Is there a gap in a chain that penalizes one entangled pair state?

Each site of an infinite chain has the states |0⟩, |1⟩, |2⟩, |3⟩, and H = Σhᵢ, where hᵢ acts on 2 consecutive sites as P₁, the projector on
P₁: |00⟩ − 2|13⟩ − 2|22⟩ + |31⟩
Bound Δ, the infimum of the positive spectrum over all finite defects and domain walls between zero-energy states.

All bounds are rounded outwards (lower ones down, upper ones up). The percentage width comes from the printed bounds, as does the percentage after “at least”, which is rounded down.

The moves conserve the count N(1) − N(3). Up to period 3, the repeating patterns on which no term acts are 1, 3, 01, 02, 03, 12, 23, 011, 012, 021, 023, 032, 033, 112 and 233.

Upper bounds. H maps a finite defect in such patterns only to other shapes and positions of it, and any positive level among these is at least Δ (z is the Bloch phase per step, tried at ±1). A search of hundreds of defects for low levels gave these examples:
- …111 3 111…, …111 00 111… and …111 22 111… form a closed class, which travels in steps of 1. On it 10H = [[5−2z−2z⁻¹,−2+z⁻¹,4−2z⁻¹], [−2+z,1,−2], [4−2z,−2,4]]. At z = 1 there are 2 zero modes, and the next level is 3/5.
- …111 3232… reaches more than 1000 shapes. Keeping 3, 10, 40, 200, 1000 of them, always adding the narrowest neighbour (widths up to 2, 3, 8, 35, 168), and minimizing ⟨H²⟩/⟨H⟩, which ignores zero modes, gives Δ ≤ 0.600, 0.511, 0.426, 0.402, 0.401.

On 3 sites, h₁+h₂ splits the strings on which it acts into connected classes:
000 013 022 031 130 220 310: [[2,−2,−2,1,−2,−2,1], [−2,4,4,−2,0,0,0], [−2,4,4,−2,0,0,0], [1,−2,−2,1,0,0,0], [−2,0,0,0,4,4,−2], [−2,0,0,0,4,4,−2], [1,0,0,0,−2,−2,1]]/10, eigenvalues 0 (×5), 9/10, 11/10
001 100 113 122 131 221 311 (and 1 more with this spectrum): [[1,0,0,0,−2,−2,1], [0,1,−2,−2,1,0,0], [0,−2,4,4,−2,0,0], [0,−2,4,4,−2,0,0], [−2,1,−2,−2,5,4,−2], [−2,0,0,0,4,4,−2], [1,0,0,0,−2,−2,1]]/10, eigenvalues 0 (×5), 4/5, 6/5
002 132 200 213 222 231 312: [[1,−2,0,0,−2,0,1], [−2,4,0,0,4,0,−2], [0,0,1,−2,−2,1,0], [0,0,−2,4,4,−2,0], [−2,4,−2,4,8,−2,−2], [0,0,1,−2,−2,1,0], [1,−2,0,0,−2,0,1]]/10, eigenvalues 0 (×5), 3/5, 7/5

A short certificate, checked exactly, is M = {h₁,h₂} + (2/5)h₁ + (2/5)h₂ ≥ 0, with h² = h. The anticommutators have total weight 1 at distance 1, as in H², and farther terms commute and have products ≥ 0. So the translates of M add up to at most H² − (1/5)H, and Δ ≥ 1/5. On each class of connected states on which a term acts, M is
000 013 022 031 130 220 310: eigenvalues 0 (×5), 27/100, 11/20
001 100 113 122 131 221 311 (and 1 more with this spectrum): eigenvalues 0 (×5), 4/25, 18/25
002 132 200 213 222 231 312: eigenvalues 0 (×6), 28/25

Lower bounds. Let εₘ be the least nonzero level of m consecutive terms with open ends. Terms more than 1 apart commute, so their products are ≥ 0, and ‖h‖ ≤ 1. Squaring the block and adding its translates, as Knabe did, then gives Δ ≥ (mεₘ − 1)/(m − 1). Gosset and Mozgunov's weights j(m + 1 − j) on the terms give (35/32)(ε₅ − 1/7) at m = 5. More flexibly, a semidefinite program makes Σᵢⱼhᵢhⱼ/(m − |i − j|) − γΣhᵢ/m + Y⊗1 − 1⊗Y ≥ 0 on the block, where Y acts on the excited states of m − 1 terms, within each class of strings that they connect. Over all translates Y cancels and only distant products are missing, so H² ≥ γH and Δ ≥ γ.
m | largest matrix | εₘ ≥ | in the class of | Knabe | Gosset–Mozgunov | unknowns in Y | γ | seconds
2 | 7 | 3/5 | 002 | 1/5 | 1/5 | 1 | 0.200 | 0.02
3 | 28 | 0.5033 | 0000 | 0.254 | 0.282 | 12 | 0.338 | 0.07
4 | 58 | 0.4521 | 00002 | 0.269 | 0.300 | 138 | 0.349 | 0.3
5 | 232 | 0.4245 | 000000 | 0.280 | 0.308 | 1660 | 0.351 | 3

What mattered at m = 5. Each version of that inequality is limited by a worst block state (uncertified), whose products at distance 0, 1, … add up to about the best γ, in units of its energy. With Y = 0 it has 10, 25, 30, 25, 10% of its energy on successive terms, whereas Y forces equal shares.
version | products by distance | γ
Y = 0 | 1.000, −0.732, 0.019, ≈0, ≈0 | 0.286
no products beyond distance 1 | 1.000, −0.697 | 0.303
full | 1.000, −0.664, 0.016, 0.0001, 0.0001 | 0.351

So 0.351 ≤ Δ ≤ 0.401, a width of 12% of the upper bound. The level ε₅ exceeds Δ by at least 5.8%.